Ground-state bootstrap of two planar rotors with nematic coupling

The angles φⱼ have period 2π, and nⱼ = −i ∂/∂φⱼ has no cut-off. H = 2n₁² + 2n₂² + V, with
  V = 1.5 cos(φ₁ − φ₂) − 2 cos 3φ₁ − 2 cos 3φ₂ − 3 cos(2φ₁ − 2φ₂).
Bound the ground energy E₀ on both sides.

Bounds are rounded outwards (lower ones down, upper ones up). Gaps and growth factors come from the printed numbers, and keep two significant digits.

The ground state is invariant under (φ₁, φ₂) → (−φ₁, −φ₂) and (φ₁, φ₂) → (φ₂, φ₁). For an angle θ, write i[H, θ] = 2κm with [θ, m] = i, and V′ = i[m, V]. The stationarity of m sin tθ is the recursion 2κt⟨m cos tθ m⟩ = ⟨V′ sin tθ⟩ − ½κt³⟨cos tθ⟩. For instance, at t = 1:
  θ = 3φ₁: κ = 18, m = (1/3)n₁, V′ = −0.5 sin(φ₁ − φ₂) + 2 sin 3φ₁ + 2 sin(2φ₁ − 2φ₂)
    ⟨m cos θ m⟩ = (4 − 36⟨cos 3φ₁⟩ − ⟨cos(2φ₁ + φ₂)⟩ + 4⟨cos(φ₁ + 2φ₂)⟩ + ⟨cos(4φ₁ − φ₂)⟩ − 4⟨cos 6φ₁⟩ − 4⟨cos(5φ₁ − 2φ₂)⟩)/144
  θ = 2φ₁ − 2φ₂: κ = 16, m = 0.25n₁ − 0.25n₂, V′ = −0.75 sin(φ₁ − φ₂) + 1.5 sin 3φ₁ − 1.5 sin 3φ₂ + 3 sin(2φ₁ − 2φ₂)
    ⟨m cos θ m⟩ = (12 − 3⟨cos(φ₁ − φ₂)⟩ + 6⟨cos(2φ₁ + φ₂)⟩ + 6⟨cos(φ₁ + 2φ₂)⟩ − 64⟨cos(2φ₁ − 2φ₂)⟩ + 3⟨cos(3φ₁ − 3φ₂)⟩ − 6⟨cos(5φ₁ − 2φ₂)⟩ − 6⟨cos(2φ₁ − 5φ₂)⟩ − 12⟨cos(4φ₁ − 4φ₂)⟩)/256
  θ = φ₁ − φ₂: κ = 4, m = 0.5n₁ − 0.5n₂, V′ = −1.5 sin(φ₁ − φ₂) + 3 sin 3φ₁ − 3 sin 3φ₂ + 6 sin(2φ₁ − 2φ₂)
    ⟨m cos θ m⟩ = (−3 + 4⟨cos(φ₁ − φ₂)⟩ + 6⟨cos(2φ₁ + φ₂)⟩ + 6⟨cos(φ₁ + 2φ₂)⟩ + 3⟨cos(2φ₁ − 2φ₂)⟩ − 6⟨cos(4φ₁ − φ₂)⟩ − 6⟨cos(φ₁ − 4φ₂)⟩ − 12⟨cos(3φ₁ − 3φ₂)⟩)/32

For a real periodic F, H is the local energy ε = (H exp F)/exp F plus a positive form in the operators ∂ⱼ − ∂ⱼF. Take
  F = −0.35 cos(φ₁ − φ₂) + 0.09 cos 3φ₁ + 0.09 cos 3φ₂ + 0.13 cos(2φ₁ − 2φ₂)
  ∂₁F = 0.35 sin(φ₁ − φ₂) − 0.27 sin 3φ₁ − 0.26 sin(2φ₁ − 2φ₂)
  ∂₂F = −0.35 sin(φ₁ − φ₂) − 0.27 sin 3φ₂ + 0.26 sin(2φ₁ − 2φ₂)
  ε = −0.526 + 0.464 cos(φ₁ − φ₂) − 0.38 cos 3φ₁ + 0.0486 cos(2φ₁ + φ₂) + 0.0486 cos(φ₁ + 2φ₂) − 0.38 cos 3φ₂ − 0.675 cos(2φ₁ − 2φ₂) − 0.189 cos(4φ₁ − φ₂) − 0.189 cos(φ₁ − 4φ₂) + 0.0729 cos 6φ₁ − 0.364 cos(3φ₁ − 3φ₂) + 0.0729 cos 6φ₂ + 0.1404 cos(5φ₁ − 2φ₂) + 0.1404 cos(2φ₁ − 5φ₂) + 0.1352 cos(4φ₁ − 4φ₂)
A sum of squares proves ε ≥ −1.59, so E₀ ≥ −1.59. With more harmonics,
  F = −0.44 cos(φ₁ − φ₂) + 0.1 cos 3φ₁ + 0.1 cos 3φ₂ + 0.14 cos(2φ₁ − 2φ₂) + 0.01 cos(4φ₁ − φ₂) + 0.01 cos(φ₁ − 4φ₂) + 0.01 cos(3φ₁ − 3φ₂)
  ε = −0.7292 + 0.1512 cos(φ₁ − φ₂) − 0.174 cos 3φ₁ + 0.065 cos(2φ₁ + φ₂) + 0.065 cos(φ₁ + 2φ₂) − 0.174 cos 3φ₂ − 0.32 cos(2φ₁ − 2φ₂) + 0.076 cos(4φ₁ − φ₂) + 0.076 cos(φ₁ − 4φ₂) + 0.09 cos 6φ₁ − 0.006 cos(4φ₁ + 2φ₂) − 0.0016 cos(3φ₁ + 3φ₂) − 0.1328 cos(3φ₁ − 3φ₂) − 0.006 cos(2φ₁ + 4φ₂) + 0.09 cos 6φ₂ + 0.124 cos(5φ₁ − 2φ₂) + 0.124 cos(2φ₁ − 5φ₂) + 0.024 cos(7φ₁ − φ₂) + 0.116 cos(4φ₁ − 4φ₂) + 0.024 cos(φ₁ − 7φ₂) + 0.046 cos(6φ₁ − 3φ₂) + 0.046 cos(3φ₁ − 6φ₂) + 0.0017 cos(8φ₁ − 2φ₂) + 0.0352 cos(5φ₁ − 5φ₂) + 0.0017 cos(2φ₁ − 8φ₂) + 0.003 cos(7φ₁ − 4φ₂) + 0.003 cos(4φ₁ − 7φ₂) + 0.0018 cos(6φ₁ − 6φ₂)
Now ε ≥ −1.33, so E₀ ≥ −1.33.

At level L, an operator O combines products of up to L of V's exponentials, and of up to L − 1 with one nⱼ. Every state has ⟨O†O⟩ ≥ 0, and the ground state is stationary and has ⟨O†[H, O]⟩ ≥ 0 too. The least and greatest ⟨H⟩ that they allow bound E₀, by exactly checked semidefinite duals. The gap is from the lower bound to the best trial energy, relative to the energy gained from V, −E₀ ≈ 0.899.

L | operators | lower, from ⟨O†O⟩ alone | lower | upper | gap | seconds
1 | 11 | −1.504 | −1.076 | none | 0.20 | 0.1
2 | 49 | −0.9061 | −0.89951 | 6.769 | 2.4×10⁻⁴ | 0.6
3 | 129 | −0.899311 | −0.899293802 | 2.948 | 2.2×10⁻⁹ | 8

Trial states give E₀ ≤ −0.221 (a product state) and E₀ ≤ −0.899293800 (all |nⱼ| ≤ 15). With constraints left out at level 2:

restriction | lower | distance from the best trial energy grows by
only multiples of one term's angle | −0.912 | ×59
⟨O†[H, O]⟩ ≥ 0 only at level 1, stationarity kept | −0.9030 | ×17
no product of two exponentials | −0.925 | ×120
no new operator uses 3φ₁ or 3φ₂ | −0.947 | ×220
no new operator uses 2φ₁ − 2φ₂ | −0.9023 | ×14

The constraints bound other means too. The last two columns are uncertified.

mean of | certified at level 2, with ⟨H⟩ ≤ the trial energy | an optimum of ⟨O†O⟩ ≥ 0 at level 1 | product state
cos(2φ₁ − 2φ₂) | [0.2316, 0.2345] | 0.37 | 0 within 10⁻⁴
cos(φ₁ − φ₂) | [−0.503, −0.489] | −0.54 | 0 within 10⁻⁴
cos 3φ₁ | [0.0971, 0.0984] | 0.16 | 0.11
n₁² | [0.2303, 0.2371] | 0.26 | 0.055
n₁n₂ | [−0.1899, −0.1836] | −0.19 | 0 within 10⁻⁴

Second-order perturbation theory gives −0.785, which is provably too high.